BH⁵⁺ at a bond length of 1: a two-sided bound from Temple's inequality, and the terms that raise the lower bound

An electron moves around two fixed nuclei on the z axis: A, of charge 5, at z = −0.5, and B, of charge 1, at z = 0.5. The boron nucleus is A, not B. The electron's distances are a from A and b from B. E is the ground-state energy. In atomic units, without the constant Coulomb energy between A and B,
  H = −∇²/2 + V, with V = −5/a − 1/b.
The task is to bound E from both sides, without a basis set. Proved bounds are rounded outwards at each step, starting from unrounded values. The window and the final percentages come from the printed energies, and a number after “at most” is rounded up.

Use the prolate spheroidal coordinates λ = a + b and μ = a − b, and let p = λ² − μ², so that λ ≥ 1, −1 ≤ μ ≤ 1 and V = 8μ/p − 12λ/p. The lowest state is unique and has no nodes, so it is a function of λ and μ. With Δ = ∇²,
  |∇λ|² = 4(λ² − 1)/p, |∇μ|² = 4(1 − μ²)/p, ∇λ·∇μ = 0, Δλ = 8λ/p, Δμ = −8μ/p.

Let E₁ be the next level among states of this form, or the start of their continuum if there is none. On these states (H − E)(H − E₁) ≥ 0, as no level lies between. For a trial state with mean ⟨H⟩ < E₁ and variance σ² = ⟨H²⟩ − ⟨H⟩², that gives
  ⟨H⟩ − σ²/(E₁ − ⟨H⟩) ≤ E ≤ ⟨H⟩ (Temple's inequality).
E₁ may be replaced by a proved lower bound that is still above ⟨H⟩, but not by a variational estimate, which is too high. So first bound E₁ from below.

Give the nuclei shares κ₁ and κ₂ of the kinetic energy, with κ₁ + κ₂ = 1. The two parts are hydrogen-like, with levels −25/(2κ₁n²) and −1/(2κ₂n²) for n ≥ 1. At the best split, these add up to −(5/n₁ + 1/n₂)²/2. By Weyl's inequality, n₁ = n₂ = 1 bounds the lowest level, and n₁ = 2, n₂ = 1 the second. This proves E₁ ≥ −6.125.

That argument ignores how much the two nuclei's lowest orbitals overlap. The Birman–Schwinger principle uses it. Let T = (k² − ∇²)/2. The eigenvalues of T⁻¹(1/a) are 1/(kn) for n ≥ 1, and the largest belongs to the Sturmian exp(−ka). So in the inner product ⟨f|T|g⟩,
  kT⁻¹(5/a + 1/b) ≤ 3 + (5Π₁ + Π₂)/2,
where Π₁ and Π₂ project on the two nuclei's Sturmians. Their overlap is O = (1 + w) exp(−w), with w = k, so the second largest eigenvalue of 5Π₁ + Π₂ is Λ = 3 − √(4 + 5O²). At most one level lies below −k²/2 if 3 + Λ/2 ≤ k. Iterate, working from unrounded values and rounding k up:
  k | O | Λ | 3 + Λ/2
  3.5 | 0.1359 | 0.9770 | 3.4885
  3.49 | 0.1369 | 0.9767 | 3.4883
The condition holds at k = 3.49, which proves E₁ ≥ −6.10.

The better of these is E₁ ≥ −6.1. Now take ψ = P exp(−S). For any function g,
  H(g exp(−S)) = (Wg + ∇S·∇g − Δg/2) exp(−S), with W = V + ΔS/2 − |∇S|²/2.
The variance is the mean square of Hψ/ψ − ⟨H⟩, the deviation of the local energy. Each round shows how much of it lies in a few regions, but chooses its term by scanning a fixed list of 18 terms for P and 3 for S, with S limited to three terms in all. A constant in a denominator is tried at two values, and the better is used. Terms are ranked by the lower bound that they give. The best term, one of the next four, the one with the lowest ⟨H⟩ and a few drawn at random are shortlisted and optimized more thoroughly, and the best of them is kept. A large variational calculation, which is no part of the proof, is done first to set the regions and the constants, to measure gains and to judge when to stop.
The tables below are only computed. Those of the shortlists use unrounded values, and leave out near-ties with the best. For each state that is kept, P is optimized again after S is rounded, and ⟨H⟩ and σ² are enclosed by quadrature with rigorous error bounds.

Start with S = 2.52λ + 2.48μ and P = 1. The local energy is
  W = −12.7008(λ² − 1)/p − 12.3008(1 − μ²)/p − 1.92λ/p − 1.92μ/p,
so its mean and variance follow from those of its terms, which are shown rounded:
  term | mean | covariances with the terms so far
  (λ² − 1)/p | 0.5962914 | 0.0777888
  (1 − μ²)/p | 0.4037086 | −0.0777888, 0.0777888
  λ/p | 1.502654 | −0.052206, 0.052206, 1.56817
  μ/p | −1.001197 | 0.028387, −0.028387, −1.56239, 1.56988
Then ⟨H⟩ ≈ −13.502114 and σ² ≤ 0.0248. Temple's correction is at most 0.0248/7.40 ≤ 0.00336, which proves −13.50548 ≤ E ≤ −13.50211.

Round 1. Of five regions, which may overlap, those with the most variance are:
  region | probability | share of σ² | mean deviation there
  b < 0.5 | under 0.5% | 50% | −1.3
  λ > 1.78 | 8% | 9% | 0.15
  μ > −0.4 | 9% | 82% | −0.31
With S = αλ + βμ, some shortlisted terms for P have these values of ∇S·∇g − Δg/2:
  g = 1/λ²: (12/λ⁴ + 8α/λ³ − 4/λ² − 8α/λ)/p
  g = μ³: (12(2μ³ − μ) + 12β(μ² − μ⁴))/p
  g = μ⁶: (−60μ⁴ + 24βμ⁵ + 84μ⁶ − 24βμ⁷)/p
  g = μ²: (−4 + 8βμ + 12μ² − 8βμ³)/p
With all the parameters optimized again for each shortlisted term:
  term | its coefficient | ⟨H⟩ | σ² | lower bound
  1/λ² in P | −0.0082 | −13.502441 | 0.0216 | −13.50536
  μ² in S | −0.042 | −13.503607 | 0.00800 | −13.50469
  μ³ in P | −0.014 | −13.503125 | 0.0139 | −13.50501
  μ⁶ in P | 0.0038 | −13.502773 | 0.0178 | −13.50518
  μ² in P | 0.047 | −13.503646 | 0.00754 | −13.50467
Keep μ² in P. Rounded, S = 2.523λ + 2.4μ and P = 1 + 0.043μ².
Then ⟨H⟩ ≈ −13.503609 and σ² ≤ 0.00787. Temple's correction is at most 0.00787/7.40 ≤ 0.00107, which proves −13.50468 ≤ E ≤ −13.50360.

Round 2. Of five regions, which may overlap, those with the most variance are:
  region | probability | share of σ² | mean deviation there
  b < 0.5 | 1% | 64% | −0.55
  λ > 1.78 | 8% | 20% | 0.13
  μ > −0.4 | 9% | 68% | −0.04
With S = αλ + βμ, some shortlisted terms for P have these values of ∇S·∇g − Δg/2:
  g = μ²/λ: (−4/λ + 4μ²/λ³ + 4αμ²/λ² + 8βμ/λ + 12μ²/λ − 4αμ² − 8βμ³/λ)/p
  g = μ: (4β + 4μ − 4βμ²)/p
With all the parameters optimized again for each shortlisted term:
  term | its coefficient | ⟨H⟩ | σ² | lower bound
  μ²/λ in P | −0.016 | −13.5037503 | 0.00610 | −13.504574
  μ in P | −0.33 | −13.5038792 | 0.00361 | −13.504366
  μ³ in P | 0.030 | −13.5038626 | 0.00414 | −13.504421
  μ³ in S | −0.022 | −13.5038512 | 0.00439 | −13.504445
  1/λ² in P | −0.011 | −13.5038345 | 0.00503 | −13.504514
Keep μ in P. Rounded, S = 2.524λ + 2μ and P = 1 + 0.196μ² − 0.34μ.
Then ⟨H⟩ ≈ −13.5038841 and σ² ≤ 0.00360. Temple's correction is at most 0.00360/7.40 ≤ 4.87×10⁻⁴, which proves −13.504372 ≤ E ≤ −13.503884.

Round 3. Of five regions, which may overlap, those with the most variance are:
  region | probability | share of σ² | mean deviation there
  b < 0.5 | 1% | 25% | 0.12
  λ > 1.78 | 8% | 38% | 0.12
  μ > −0.4 | 9% | 30% | 0.01
With S = αλ + βμ, some shortlisted terms for P have these values of ∇S·∇g − Δg/2:
  g = 1/(5 + λ − μ): (4(λ + μ)/(5 + λ − μ)² + 4α(1 − λ²)/(5 + λ − μ)² + 4β(1 − μ²)/(5 + λ − μ)² + 4(μ² − λ²)/(5 + λ − μ)³)/p
  g = μ⁴: (8(5μ⁴ − 3μ²) + 16β(μ³ − μ⁵))/p
  g = λ²: (4 − 8αλ − 12λ² + 8αλ³)/p
With all the parameters optimized again for each shortlisted term:
  term | its coefficient | ⟨H⟩ | σ² | lower bound
  μ² in S | −0.11 | −13.5038902 | 0.00260 | −13.504241
  1/(5 + λ − μ) in P | −0.46 | −13.5038893 | 0.00350 | −13.504362
  μ⁴ in S | −0.0097 | −13.5038860 | 0.00292 | −13.504281
  μ⁴ in P | 0.029 | −13.5038899 | 0.00263 | −13.504245
  λ² in P | −0.015 | −13.5040138 | 0.00171 | −13.504245
Keep μ² in S, although λ² in P gives a lower ⟨H⟩. Rounded, S = 2.523λ + 1.6μ − 0.106μ² and P = 1 + 0.314μ² − 0.76μ.
Then ⟨H⟩ ≈ −13.5038748 and σ² ≤ 0.00274. Temple's correction is at most 0.00274/7.40 ≤ 3.71×10⁻⁴, which proves −13.504246 ≤ E ≤ −13.503874.

Round 4. Of five regions, which may overlap, those with the most variance are:
  region | probability | share of σ² | mean deviation there
  λ > 1.78 | 8% | 56% | 0.13
  μ < −0.97 | 9% | 17% | 0.010
  μ > −0.4 | 9% | 11% | −0.029
With S = αλ + βμ + γμ², some shortlisted terms for P have these values of ∇S·∇g − Δg/2:
  g = 1/(1 + λ − μ): (4(λ + μ)/(1 + λ − μ)² + 4α(1 − λ²)/(1 + λ − μ)² + 4β(1 − μ²)/(1 + λ − μ)² + 8γ(μ − μ³)/(1 + λ − μ)² + 4(μ² − λ²)/(1 + λ − μ)³)/p
  g = 1/λ²: (12/λ⁴ + 8α/λ³ − 4/λ² − 8α/λ)/p
  g = μ³: (12(2μ³ − μ) + 12β(μ² − μ⁴) + 24γ(μ³ − μ⁵))/p
  g = μ/λ: (4μ/λ³ + 4αμ/λ² + 4β/λ + 4μ/λ + 8γμ/λ − 4αμ − 4βμ²/λ − 8γμ³/λ)/p
With all the parameters optimized again for each shortlisted term:
  term | its coefficient | ⟨H⟩ | σ² | lower bound
  1/(1 + λ − μ) in P | −0.023 | −13.5038954 | 0.00255 | −13.504239
  1/λ² in P | −0.018 | −13.5040271 | 6.70×10⁻⁴ | −13.504118
  μ³ in P | 0.11 | −13.5038940 | 0.00248 | −13.504228
  μ/λ in P | 0.046 | −13.5040086 | 8.15×10⁻⁴ | −13.504119
Keep 1/λ² in P. Rounded, S = 2.538λ + 1.6μ − 0.107μ² and P = 1 + 0.306μ² − 0.74μ − 0.018/λ².
Then ⟨H⟩ ≈ −13.50402811 and σ² ≤ 6.66×10⁻⁴. Temple's correction is at most 6.66×10⁻⁴/7.40 ≤ 9.00×10⁻⁵, which proves −13.5041182 ≤ E ≤ −13.5040281.

Round 5. Of five regions, which may overlap, those with the most variance are:
  region | probability | share of σ² | mean deviation there
  b < 0.5 | 1% | 16% | 0.03
  λ > 1.78 | 8% | 46% | 0.054
  μ > −0.4 | 9% | 33% | 0.007
With S = αλ + βμ + γμ², some shortlisted terms for P have these values of ∇S·∇g − Δg/2:
  g = λ: (4α(λ² − 1) − 4λ)/p
  g = λμ: (4αμ(λ² − 1) + 4βλ(1 − μ²) + 8γλ(μ − μ³))/p
  g = μ⁶: (12(7μ⁶ − 5μ⁴) + 24β(μ⁵ − μ⁷) + 48γ(μ⁶ − μ⁸))/p
  g = λ³: (12λ − 12αλ² − 24λ³ + 12αλ⁴)/p
With all the parameters optimized again for each shortlisted term:
  term | its coefficient | ⟨H⟩ | σ² | lower bound
  λ in P | −0.026 | −13.50404768 | 3.98×10⁻⁴ | −13.5041014
  λμ in P | −0.030 | −13.50404308 | 4.37×10⁻⁴ | −13.5041021
  μ⁶ in P | −0.0037 | −13.50402470 | 6.65×10⁻⁴ | −13.5041146
  λ³ in P | −0.0032 | −13.50406269 | 2.08×10⁻⁴ | −13.5040908
Keep λ³ in P. Rounded, S = 2.527λ + 1.6μ − 0.107μ² and P = 1 + 0.306μ² − 0.744μ − 0.012/λ² − 0.00325λ³.
Then ⟨H⟩ ≈ −13.50406205 and σ² ≤ 2.18×10⁻⁴. Temple's correction is at most 2.18×10⁻⁴/7.40 ≤ 2.95×10⁻⁵, which proves −13.5040916 ≤ E ≤ −13.5040620.
The last table's best bound is within the search's tolerance of the large calculation's E, so stop here.

The window is 3.0×10⁻⁵ wide, at most 2.2×10⁻⁶ of the binding energy below the continuum at 0. The large variational calculation gives E ≈ −13.5040712 and E₁ ≤ −4.55 (computed). So 69% of the window lies below E, and a better bound on E₁ could cut Temple's correction by at most 18%.